Handy–Bessis bounds for a linear rotor in the potential −12 cos θ − 30 cos²θ, with M = 0

A linear rigid rotor at an angle θ to a field has H = J² + V, with V = −12 cos θ − 30 cos²θ, in units of its rotational constant. Its angular momentum about the field is M = 0, and J is not truncated. Bound the lowest level of this sector, E₀.

Bounds, including derived ones, are rounded outwards (lower ones down, upper ones up). Widths and widening factors come from the printed numbers, and keep two significant digits.

Let z = cos θ, with a prime for d/dz. The lowest state has no node, so μₜ = ∫zᵗψ dz are the moments of a positive measure. For a test function h, (H − E)h = R with
  R = (z² − 1)h″ + 2zh′ + (−30z² − 12z − E)h.
At E = E₀, ∫Rψ dz = 0. Taking h = zᵗ gives
  −30μₜ₊₂ − 12μₜ₊₁ + [t(t + 1) − E]μₜ − t(t − 1)μₜ₋₂ = 0
With μ₀ = 1, in terms of E and μ₁,
  μ₂ = (−E − 12μ₁)/30
  μ₃ = (2E + 34μ₁ − 5Eμ₁)/150
  μ₄ = (−300 − 54E + 5E² − 768μ₁ + 120Eμ₁)/4500
  μ₅ = (600 + 228E − 20E² − 924μ₁ − 710Eμ₁ + 25E²μ₁)/22500
  μ₆ = (−37200 + 2364E + 1010E² − 25E³ + 42288μ₁ + 24360Eμ₁ − 900E²μ₁)/675000

Their Hankel matrix must be positive, also when weighted by 1 − z². For instance,
  μ₂ − μ₁² = (−E − 12μ₁ − 30μ₁²)/30 ≥ 0
  μ₂μ₄ − μ₃² = (60E + 6E² − E³ + 720μ₁ + 120Eμ₁ − 12E²μ₁ + 456μ₁² + 120Eμ₁² − 30E²μ₁²)/27000 ≥ 0
Where that fails, some h has R > 0, which the integral above forbids at E₀. At E = −37,
  h = z² − z + 0.36
  h′ = 2z − 1
  h″ = 2
  R = −30z⁴ + 18z³ + 44.2z² − 43.32z + 11.32
R is positive for −1 < z < 1. As h > 0 too, the local energy E + R/h exceeds E, and E₀ > −37 (Barta).
At E = −31.16,
  h = z⁶ − 2z⁵ + 2z⁴ − 1.1z³ + 0.54z² − 0.193z + 0.045
  h′ = 6z⁵ − 10z⁴ + 8z³ − 3.3z² + 1.08z − 0.193
  h″ = 30z⁴ − 40z³ + 24z² − 6.6z + 1.08
  R = −30z⁸ + 48z⁷ + 37.16z⁶ − 113.32z⁵ + 69.32z⁴ − 8.166z³ − 2.9676z² − 0.33988z + 0.3222
R is positive for −1 < z < 1, with minimum 0.0046 at z ≈ 0.818. Also h > 0, so E₀ > −31.16.
At E = −29,
  h = −z⁴ + 1.3z² − 1.1z + 0.304
  h′ = −4z³ + 2.6z − 1.1
  h″ = −12z² + 2.6
  R = 30z⁶ + 12z⁵ − 88z⁴ + 17.4z³ + 61.58z² − 37.748z + 6.216
R is positive for −1 < z < 1, with minimum 0.0091 at z ≈ 0.855. Here h changes sign at z ≈ 0.552. Kept only where h < 0, so that hR < 0, the test function is a trial state of energy below E, so E₀ < −29.
At E = −30.7,
  h = −z⁶ + 2z⁴ − 2.7z³ + 1.4z² − 0.49z + 0.096
  h′ = −6z⁵ + 8z³ − 8.1z² + 2.8z − 0.49
  h″ = −30z⁴ + 24z² − 16.2z + 2.8
  R = 30z⁸ + 12z⁷ − 132.7z⁶ + 57z⁵ + 121.8z⁴ − 117.39z³ + 30.38z² − 0.975z + 0.1472
R is positive for −1 < z < 1, with minimum 0.0018 at z ≈ 0.637. Here h changes sign at z ≈ 0.392, so E₀ < −30.7.
The table has the best bounds found as more moments are used, each with an exactly checked h. Diagonalization guides the search for E. The interval's width is relative to the first excitation energy in this sector, E₁ − E₀ ≈ 19.9.

moments up to | matrix size | E₀ | width | seconds
z² | 2 | [−42.1, 1.4] | 2.2 | 0.02
z⁴ | 3 | [−35.2, −6.8] | 1.4 | 0.02
z⁶ | 4 | [−32.0, −29.2] | 0.14 | 0.02
z⁸ | 5 | [−31.10, −30.77] | 0.017 | 0.02
z¹⁰ | 6 | [−30.965, −30.935] | 0.0015 | 0.04
z¹² | 7 | [−30.9516, −30.9495] | 1.1×10⁻⁴ | 0.04
z¹⁴ | 8 | [−30.950608, −30.950510] | 4.9×10⁻⁶ | 0.04
z¹⁶ | 9 | [−30.9505609, −30.9505571] | 1.9×10⁻⁷ | 0.07
z²⁰ | 11 | [−30.9505591, −30.9505590] | 5.0×10⁻⁹ | 0.08

With moments up to z⁸: leaving out the matrix weighted by 1 − z² widens the interval to [−78.1, −17.1], by a factor of 180.

E₀ is concave in the coefficient of z in V, with slope ⟨z⟩. The same method gives E₀ ≥ −33.68286 at −15 and E₀ ≥ −28.225607 at −9. The chords to E₀ ≤ −30.9505590 at −12 put ⟨z⟩ in [0.9083, 0.9108], and diagonalization gives 0.9096.

Perturbation theory about the free rotor multiplies its lowest state by 1 + h₁ + h₂ + …, with
  h₁ = 6z + 5z²
  h₂ = (180z + 112z² + 120z³ + 45z⁴)/6
Its partial sums, of the terms as rounded, compare with the best bounds on E₀ as follows.

order | energy term | sum | (sum − nearer bound)/(E₁ − E₀)
0 and 1 | −10 | −10.00 | 1.1
2 | −112/3 ≈ −37.33 | −47.33 | −0.82
3 | −10880/63 ≈ −172.70 | −220.03 | −9.5
4 | −394816/945 ≈ −417.79 | −637.82 | −30

Let E* be the lowest level for M = 1. With test functions (1 − z²)^(1/2) h,
  R = (z² − 1)h″ + 4zh′ + (−30z² − 12z + 2 − E)h
  −30μₜ₊₂ − 12μₜ₊₁ + [(t + 1)(t + 2) − E]μₜ − t(t − 1)μₜ₋₂ = 0
  μ₂ = (2 − E − 12μ₁)/30
  μ₃ = (−4 + 2E + 54μ₁ − 5Eμ₁)/150
  μ₄ = (−132 − 94E + 5E² − 1368μ₁ + 120Eμ₁)/4500
At E = −20.4,
  h = z⁶ − z⁵ + 0.6z⁴ + 0.2z² − 0.085z + 0.042
  h′ = 6z⁵ − 5z⁴ + 2.4z³ + 0.4z − 0.085
  h″ = 30z⁴ − 20z³ + 7.2z² + 0.4
  R = −30z⁸ + 18z⁷ + 70.4z⁶ − 69.6z⁵ − 5.76z⁴ + 20.15z³ − 0.96z² − 2.748z + 0.5408
R is positive for −1 < z < 1, with minimum 0.0071 at z ≈ 0.337. Also h > 0, so E* > −20.4.
At E = −19.4,
  h = −z⁶ + 0.7z⁴ − z³ + 0.2z² − 0.15z + 0.036
  h′ = −6z⁵ + 2.8z³ − 3z² + 0.4z − 0.15
  h″ = −30z⁴ + 8.4z² − 6z + 0.4
  R = 30z⁸ + 12z⁷ − 96.4z⁶ + 21.6z⁵ + 70.58z⁴ − 37.3z³ − 1.4z² + 1.758z + 0.3704
R is positive for −1 < z < 1, with minimum 0.019 at z ≈ 0.541. Here h changes sign at z ≈ 0.239, so E* < −19.4.
Moments up to z²⁰ put E* in [−19.8904781, −19.8904780], and E* − E₀ in [11.0600809, 11.0600811].